Solvable potentials from below for a quadratic-plus-quartic potential in three dimensions

(a) A particle in three dimensions has H = −∇² + V with V = 9r⁴ − r²/2 (ħ²/2m = 1). E₀ < E₁ < … are its levels with angular momentum ℓ = 1. Bound the first levels from below, each by its own solvable potential, and enclose the spacing E₁ − E₀.
(b) As in (a), with V = 9r⁴ − 9r².

Bounds are rounded outwards (lower ones down, upper ones up). Percentages and bounds on E₁ − E₀ come from the rounded numbers as printed.

(a) Writing ψ = rYf(r), with Y a spherical harmonic, makes f a radial function in 5 dimensions, with ∇²f = f″ + 4f′/r and weight r⁴.

By the min–max principle, V ≥ V₀ + C everywhere puts each level at least C above the matching level of V₀. The best V₀ can differ for each n.

Level n = 0. The harmonic potential V₀ = 49r²/4 has levels eₙ = (7/2)(4n + 5). Since
  V − V₀ + 289/64 = 9r⁴ − 51r²/4 + 289/64 = 9(r² − 17/24)² ≥ 0
min–max gives E₀ ≥ 35/2 − 289/64 = 831/64.

Level n = 1. The harmonic potential V₀ = 16r² has levels eₙ = 4(4n + 5). Since
  V − V₀ + 38/5 = 9r⁴ − 33r²/2 + 38/5 = 9(r² − 11/12)² + 3/80 ≥ 0
min–max gives E₁ ≥ 36 − 38/5 = 142/5.

Level n = 2. The harmonic potential V₀ = 25r² has levels eₙ = 5(4n + 5). Since
  V − V₀ + 145/8 = 9r⁴ − 51r²/2 + 145/8 = 9(r² − 17/12)² + 1/16 ≥ 0
min–max gives E₂ ≥ 65 − 145/8 = 375/8.

Upper bounds. The eigenvalues of H on any two-dimensional subspace, its Ritz values, lie above E₀ and E₁ in turn. Take φ = √r·e^(−5r²/2) and the orthogonal χ = (r² − 3/5)φ. Matrix elements are taken as (g, Hh) = ∫(g′h′ + Vgh). Averaging over the normalized φ², ⟨rⁿ⁺²⟩/⟨rⁿ⟩ = (n + 6)/10, so ⟨1/r²⟩ = 5/2, ⟨r²⟩ = 3/5, ⟨r⁴⟩ = 12/25, ⟨r⁶⟩ = 12/25 and ⟨r⁸⟩ = 72/125. Then
  (φ, Hφ) = ⟨9r⁴ + 49r²/2 − 5 + 1/(4r²)⟩ = 108/25 + 147/10 − 5 + 5/8 = 2929/200
  (φ, Hχ) = ⟨9r⁶ + 191r⁴/10 − 297r²/10 + 17/4 − 3/(20r²)⟩ = 108/25 + 1146/125 − 891/50 + 17/4 − 3/8 = −457/1000
  (χ, Hχ) = ⟨9r⁸ + 137r⁶/10 − 1279r⁴/25 + 3307r²/100 − 33/10 + 9/(100r²)⟩ = 648/125 + 822/125 − 15348/625 + 9921/500 − 33/10 + 9/40 = 19851/5000
  ‖χ‖² = ⟨r⁴ − 6r²/5 + 9/25⟩ = 12/25 − 18/25 + 9/25 = 3/25
The Ritz values solve (E − 2929/200)(E − 6617/200) = 208849/120000, so E₀ ≤ 4773/200 − √((461/50)² + 208849/120000) < 14.6 and E₁ ≤ 4773/200 + √((461/50)² + 208849/120000) < 33.2.

So 12.9 ≤ E₀ ≤ 14.6 and 28.4 ≤ E₁ ≤ 33.2, which gives 13.8 ≤ E₁ − E₀ ≤ 20.3. Numerically (not certified) the levels are 14.46, 32.90 and 54.24, so the lower bounds 12.9, 28.4 and 46.8 miss by 8.5%, 24% and 40% of the first spacing.

(b) Level n = 0. The harmonic potential V₀ = 9r² has levels eₙ = 3(4n + 5). Since
  V − V₀ + 9 = 9r⁴ − 18r² + 9 = 9(r² − 1)² ≥ 0
min–max gives E₀ ≥ 15 − 9 = 6.

Level n = 1. The harmonic potential V₀ = 16r² has levels eₙ = 4(4n + 5). Since
  V − V₀ + 139/8 = 9r⁴ − 25r² + 139/8 = 9(r² − 25/18)² + 1/72 ≥ 0
min–max gives E₁ ≥ 36 − 139/8 = 149/8.

Level n = 2. With the same comparison to V₀ = 16r², min–max gives E₂ ≥ 52 − 139/8 = 277/8.

Upper bounds. Take φ = √r·e^(−9r²/4) and the orthogonal χ = (r² − 2/3)φ. Averaging over the normalized φ², ⟨rⁿ⁺²⟩/⟨rⁿ⟩ = (n + 6)/9, so ⟨1/r²⟩ = 9/4, ⟨r²⟩ = 2/3, ⟨r⁴⟩ = 16/27, ⟨r⁶⟩ = 160/243 and ⟨r⁸⟩ = 640/729. Then
  (φ, Hφ) = ⟨9r⁴ + 45r²/4 − 9/2 + 1/(4r²)⟩ = 16/3 + 15/2 − 9/2 + 9/16 = 427/48
  (φ, Hχ) = ⟨9r⁶ + 21r⁴/4 − 21r² + 17/4 − 1/(6r²)⟩ = 160/27 + 28/9 − 14 + 17/4 − 3/8 = −235/216
  (χ, Hχ) = ⟨9r⁸ − 3r⁶/4 − 67r⁴/2 + 117r²/4 − 11/3 + 1/(9r²)⟩ = 640/81 − 40/81 − 536/27 + 39/2 − 11/3 + 1/4 = 131/36
  ‖χ‖² = ⟨r⁴ − 4r²/3 + 4/9⟩ = 16/27 − 8/9 + 4/9 = 4/27
The Ritz values solve (E − 427/48)(E − 393/16) = 55225/6912, so E₀ ≤ 803/48 − √((47/6)² + 55225/6912) < 8.5 and E₁ ≤ 803/48 + √((47/6)² + 55225/6912) < 25.1.

So 6.0 ≤ E₀ ≤ 8.5 and 18.6 ≤ E₁ ≤ 25.1, which gives 10.1 ≤ E₁ − E₀ ≤ 19.1. Numerically (not certified) the levels are 8.32, 24.71 and 44.07, so the lower bounds 6.0, 18.6 and 34.6 miss by 14%, 37% and 58% of the first spacing.